Two-sided Dirac bounds for a muon bound to a Gaussian Al nucleus

In the continuum in three dimensions (ħ = c = 1, unit mass), the radial Dirac equations are G′ + κG/r = (1 + E − V)F and F′ − κF/r = (1 − E + V)G, with V = −0.0949 erf(0.83r)/r. This models a fixed nucleus with Z = 13, with rounded parameters and no other forces, and mc² is taken as 105.7 MeV. Bound the lowest level above −1 for κ = −1 (1s1/2), κ = −2 (2p3/2) and κ = 1 (2p1/2). Errors are relative to the binding energy 1 − E.

Bounds are rounded outwards (lower ones down, upper ones up). Errors come from the printed numbers.

Eliminating F shows that Q = ∫[(G′ + κG/r)²/(1 + E − V) + (1 − E + V)G²] dr vanishes on an eigenfunction. Its denominator is positive for E > −1, as V ≤ 0. Completing the square with any guess y(r) for −F/G gives Q ≥ ∫(1 + y²)(L − E)G² dr, where L = V + (1 − y² + y′ − 2κy/r)/(1 + y²). So E ≥ inf L. Since Q falls as E rises, any G with Q < 0 at a trial energy under 1 puts a level below it (Talman's minimax). Averages are taken in G². From a simple start, and with coefficients from convex optimization, each step adds the term that does best and can be rounded and proved in interval arithmetic, with near ties going to the shorter formula. A few of the others, picked by rank, are compared with it, using unrounded and uncertified optima. The tables give L at a few radii, the lower bound's error, and the time to round and prove it. Errors are measured from the middle of a validated node count's interval.

Take κ = −1 (1s1/2). As V ≥ −0.0949/r, E ≥ √(1 − 0.0949²) ≥ 0.995486 (2.1%).
1. With y = 0.04756, y′ + 2y/r = 0.09512/r and L ≥ 0.995486, tightest at r = ∞.
2. Adding r/√(0.25 + r²) removes 8.6% of the error. That gain would be 28% as large with e^(−0.5r) and under 1% with e^(−0.02r). The constant drops out. With y = 0.0475r/√(0.25 + r²), y′ + 2y/r = 0.095(3 + 8r²)/(1 + 4r²)^(3/2) and L ≥ 0.995494, tightest at r ≈ 20.
A node count gives 0.9955791361 < E < 0.9955791362.
step | L(2) | L(7.2) | L(14) | L(25) | L(40) | error | time
1 | 0.996386 | 0.995487 | 0.995487 | 0.995487 | 0.995486 | 2.1% | 20 ms
2 | 0.996545 | 0.995503 | 0.995495 | 0.995495 | 0.995496 | 1.9% | 90 ms
G = r e^(−0.092r) has ⟨V⟩ ≈ −0.008639606 and ⟨0.092²/(1.9955836 − V)⟩ ≈ 0.004223138, whose sum is below −0.0044164, so E ≤ 0.9955836 (0.10%). G = r e^(−0.0939√(r² + 2.25)) has ⟨V⟩ ≈ −0.00870127562 and ⟨(0.0939r/√(2.25 + r²))²/(1.9955792 − V)⟩ ≈ 0.00428046643, whose sum is below −0.0044208, so E ≤ 0.9955792 (0.0014%). The Schrödinger equation gives about 0.99558738, rest mass included, which these bounds exclude even without the node count.

Take κ = −2 (2p3/2). As V ≥ −0.0949/r, E ≥ √(1 − (0.0949/2)²) ≥ 0.998873614 (0.00097%).
1. With y = 0.0237383 + 0.00000323319/(5 + r), y′ + 4y/r = 0.0949532/r + 0.00000323319(20 + 3r)/(r(5 + r)²) and L ≥ 0.998873612, tightest at r ≈ 33.
A node count gives 0.9988736249 < E < 0.9988736250.
step | L(10) | L(29) | L(49) | L(76) | L(100) | error | time
1 | 0.998873645 | 0.998873613 | 0.998873613 | 0.998873615 | 0.998873616 | 0.0011% | 0.1 s
G = r² e^(−0.048r) has ⟨V⟩ ≈ −0.0022775889 and ⟨0.048²/(1.99887375 − V)⟩ ≈ 0.0011513377, whose sum is below −0.00112625, so E ≤ 0.99887375 (0.011%).

Take κ = 1 (2p1/2).
1. With y = −1.436/r + 0.023, y′ − 2y/r = 4.308/r² − 0.046/r and L ≥ 0.998836, tightest at r ≈ 42.
2. Adding 1/(2 + r) removes 98% of the error. That gain would be 99.6% as large with r/(25 + r²). With y = −1.421/r + 0.023774 − 0.0796/(2 + r), y′ − 2y/r = 4.263/r² − 0.047548/r + 0.0796(4 + 3r)/(r(2 + r)²) and L ≥ 0.99887023, tightest at r ≈ 30 and ∞.
3. Adding r/(4 + r²) removes 94% of the error. That gain would be 98% as large with r/(5 + r). With y = −1.406/r + 0.0237653 − 0.0549/(2 + r) − 0.03886r/(4 + r²), y′ − 2y/r = 4.218/r² − 0.0475306/r + 0.0549(4 + 3r)/(r(2 + r)²) + 0.03886(4 + 3r²)/(4 + r²)² and L ≥ 0.998871049, tightest at r ≈ 35.
A node count gives 0.9988710998 < E < 0.9988710999.
step | L(10) | L(29) | L(49) | L(76) | L(100) | error | time
1 | 0.999767 | 0.998856 | 0.998839 | 0.998858 | 0.998873 | 3.1% | 0.1 s
2 | 0.9989039 | 0.99887024 | 0.99887056 | 0.99887077 | 0.99887079 | 0.077% | 0.3 s
3 | 0.998871296 | 0.998871055 | 0.998871056 | 0.998871068 | 0.998871071 | 0.0045% | 0.8 s
G = r² e^(−0.048r) has ⟨V⟩ ≈ −0.00227758890 and ⟨(3/r − 0.048)²/(1.99887117 − V)⟩ ≈ 0.00114875656, whose sum is below −0.00112883, so E ≤ 0.99887117 (0.0062%). G = r^1.99 e^(−0.0474r) has ⟨V⟩ ≈ −0.00226042094 and ⟨(2.99/r − 0.0474)²/(1.99887111 − V)⟩ ≈ 0.00113152181, whose sum is below −0.00112889, so E ≤ 0.99887111 (0.00090%).

Without the node counts, the best bounds above put E(−2) − E(−1) between 0.3482 and 0.3573 MeV, and E(1) − E(−2) between −0.000286 and −0.000264 MeV, which fixes the sign of this spin–orbit splitting.